3-state Potts model on the layered tetragonal lattice, with J₁, J₂, J₄ and J₅

The infinite layered tetragonal lattice consists of the integer points (x, y, z), with metric R² = 2x² + 2y² + 3z². Each site has one of 3 colours s, and H = Σ J δ(sᵢ, sⱼ), counting each pair once, with couplings labelled by symmetry class.

class | R² | example | pairs per site
1 | 2 | (0,0,0) to (1,0,0) | 2
2 | 3 | (0,0,0) to (0,0,1) | 1
4 | 5 | (0,0,0) to (1,0,1) | 4
5 | 7 | (0,0,0) to (1,1,1) | 4

Bound the ground-state energy per site, E₀, for (J₁, J₂, J₄, J₅) = (10, −2, 1, 5), (6, −5, 5, 5), (−20, 8, 15, −12) and (5, 1, 2, 1).

With spatial averages P = ⟨δ(sᵢ, sⱼ)⟩, the energy per site is E = 2J₁P₁ + J₂P₂ + 4J₄P₄ + 4J₅P₅. An inequality that holds in every state of a small cluster can be averaged over all the cluster's symmetry images. That makes it a linear constraint on these moments in any configuration, periodic or not. Below, a, b, c, … are the values on a cluster's sites, in order, and brackets give the classes of their pairs. Each step adds a constraint that the last optimum violates, and minimizes E again. The steps were picked from a wider search, with the final certificate known.

For (10, −2, 1, 5), E = 20P₁ − 2P₂ + 4P₄ + 20P₅. Term by term, E ≥ −2 at the moments (P₁, P₂, P₄, P₅) = (0, 1, 0, 0).
On the rectangle a (0,0,0), b (0,1,0), c (1,0,1), d (1,1,1) [ab, cd in class 1; ac, bd in 4; ad, bc in 5], unit weights give ⟨Σ N²⟩ = 4 + 4P₁ + 4P₄ + 4P₅ ≥ 4+1+1, or L₁ = −1 + 2P₁ + 2P₄ + 2P₅ ≥ 0. Here N is the total weight of the sites of one colour, and 3 integers with a given sum have the least Σ N² when as equal as possible. It was −1 at the last optimum; now linear programming gives E ≥ 0 at (0, 1, 1/2, 0).
On the right triangle a (0,0,0), b (1,0,0), c (0,0,1) [ab in 1; ac in 2; bc in 4], weights 1, 1, −1 give ⟨Σ N²⟩ = 3 + 2P₁ − 2P₂ − 2P₄ ≥ 1, or L₂ = 1 + P₁ − P₂ − P₄ ≥ 0. It was −1/2; now E ≥ 1 at (0, 1/2, 1/2, 0).
On a (0,0,0), b (1,0,0), c (0,1,0), d (1,1,0), e (0,0,1), with [ab] for δ(a, b), add these lines, whose means follow the arrows:
  2([ab] + [ac]) + [bd] + [cd] → 6P₁
  −3[ae] → −3P₂
  −([be] + [ce]) → −2P₄
  2[de] → 2P₅
  [bc] − [ad] → 0, in a further class 3, with R² = 4
Over 3⁵ states the least sum is −2, so L₃ = 2 + 6P₁ − 3P₂ − 2P₄ + 2P₅ ≥ 0. It was −1/2; now E ≥ 4/3 at (0, 1/3, 1/2, 0).
On a (0,0,0), b (1,0,0), c (0,1,0), d (1,1,0), e (0,0,1), f (1,0,1), add:
  3[ab] + 2([ac] + [bd] + [cd]) + [ef] → 10P₁
  −2([ae] + [bf]) → −4P₂
  −([af] + [be]) → −2P₄
  2([cf] + [de]) → 4P₅
Over 3⁶ states the least sum is −2, so L₄ = 1 + 5P₁ − 2P₂ − P₄ + 2P₅ ≥ 0. It was −1/6; now E ≥ 3/2 at (0, 1/4, 1/2, 0).
The certificate is E − 3/2 = (5/2)L₁ + L₄ + 10P₁ + 13P₅, in which no term is negative. From above, a search of periodic cells suggests colour 1 at (0,0,0), (0,0,1); colour 2 at (1,0,0), (0,1,0), (1,1,1); otherwise colour 3, with periods (2,0,0), (0,2,0), (0,0,2) (8-site cell). Per cell 0 of 16, 2 of 8, 16 of 32 and 0 of 32 pairs are alike, which matches the optimum, so E₀ = 3/2.
Relative to the ordering energy (a uniformly random configuration’s energy minus this one’s), 14 − 3/2 = 25/2, the gap went 28%, 12%, 4.0%, 1.3%, 0, and dropping one constraint reopens it to 20% (L₁) or 1.3% (L₄). The simpler choice of colour 1 at (0,0,0); colour 2 at (0,1,1); otherwise colour 3, with periods (1,1,0), (1,−1,0), (0,0,2) (4-site cell) has moments (0, 0, 1/2, 0), so the certificate's nonzero term is L₄ = 1/2, and it lies 1/2 above the lower bound.

For (6, −5, 5, 5), E = 12P₁ − 5P₂ + 20P₄ + 20P₅. With L₁ to L₄, E ≥ 1 at (1/2, 1, 0, 0).
On the sites of L₂, weights −1, 1, 1 give ⟨Σ N²⟩ = 3 − 2P₁ − 2P₂ + 2P₄ ≥ 1, or L₅ = 1 − P₁ − P₂ + P₄ ≥ 0. It was −1/2; now E ≥ 3 at (1/4, 1, 1/4, 0).
The certificate is E − 3 = 8L₁ + 4L₅ + (1 − P₂) + 4P₅. Take colour 1 at (0,0,0); colour 2 at (0,1,0); otherwise colour 3, with periods (0,0,1), (2,0,0), (0,2,0) (4-site cell). Per cell 2 of 8, 4 of 4, 4 of 16 and 0 of 16 pairs are alike, which matches the optimum, so E₀ = 3.
Relative to the ordering energy, 47/3 − 3 = 38/3, the gap went 16%, 0, and dropping one constraint reopens it to 44% (L₁) or 16% (L₅). For general couplings the multipliers are (J₁ + 2J₄)/2 on L₁, 2J₄ − J₁ on L₅, J₁ − J₂ − 2J₄ on (1 − P₂) and 4J₅ − J₁ − 2J₄ on P₅. Varying J₂ alone, the proof holds for J₂ ≤ −4.

For (−20, 8, 15, −12), E = −40P₁ + 8P₂ + 60P₄ − 48P₅. With L₁ to L₅, E ≥ −88 at (1, 0, 0, 1).
On (0,0,0), (0,1,0), (1,0,1) [ab in 1; ac in 4; bc in 5], weights 1, −1, 1 give ⟨Σ N²⟩ = 3 − 2P₁ + 2P₄ − 2P₅ ≥ 1, or L₆ = 1 − P₁ + P₄ − P₅ ≥ 0. It was −1; now E ≥ −48 at (0, 0, 0, 1).
On the rectangle a (0,0,0), b (1,0,0), c (0,0,1), d (1,0,1) [ab, cd in 1; ac, bd in 2; ad, bc in 4], unit weights give ⟨Σ N²⟩ = 4 + 4P₁ + 4P₂ + 4P₄ ≥ 4+1+1, or L₇ = −1 + 2P₁ + 2P₂ + 2P₄ ≥ 0. It was −1; now E ≥ −44 at (1/2, 0, 0, 1/2).
The certificate is E + 44 = 48L₆ + 4L₇ + 4P₄. Take colour 1 at (0,0,0); colour 2 at (0,0,1); otherwise colour 3, with periods (1,1,1), (1,−1,1), (−1,1,1) (4-site cell). Per cell 0 of 8, 2 of 4, 0 of 16 and 16 of 16 pairs are alike, and the moments are (0, 1/2, 0, 1), so E₀ = −44.
Relative to the ordering energy, −20/3 + 44 = 112/3, the gap went 118%, 11%, 0, and dropping one constraint reopens it to 118% (L₆) or 11% (L₇). The simpler choice of colour 1 where z ≡ 0 mod 2; otherwise colour 2 (2-site cell) has moments (1, 0, 0, 0), so the certificate's nonzero term is L₇ = 1, and it lies 4·1 = 4 above the lower bound.

For (5, 1, 2, 1), E = 10P₁ + P₂ + 8P₄ + 4P₅. With L₁ to L₇, E ≥ 5/2 at (0, 1/2, 0, 1/2).
The certificate is E − 5/2 = 2L₁ + (1/2)L₇ + 5P₁ + 3P₄. Take colour 1 at (0,0,0); colour 2 at (0,0,1); otherwise colour 3, with periods (1,1,0), (1,−1,0), (0,0,2) (4-site cell). Per cell 0 of 8, 2 of 4, 0 of 16 and 8 of 16 pairs are alike, which matches the optimum, so E₀ = 5/2.
Relative to the ordering energy, 23/3 − 5/2 = 31/6, dropping one constraint reopens the gap to 39% (L₁) or 9.7% (L₇). As P₅ = 1/2 + (1/2)L₁ − P₁ − P₄, any configuration within ε of E₀ has 1/2 − (1/3)ε ≤ P₅ ≤ 1/2 + (1/4)ε.

The searches whose results were kept took 0.5 s.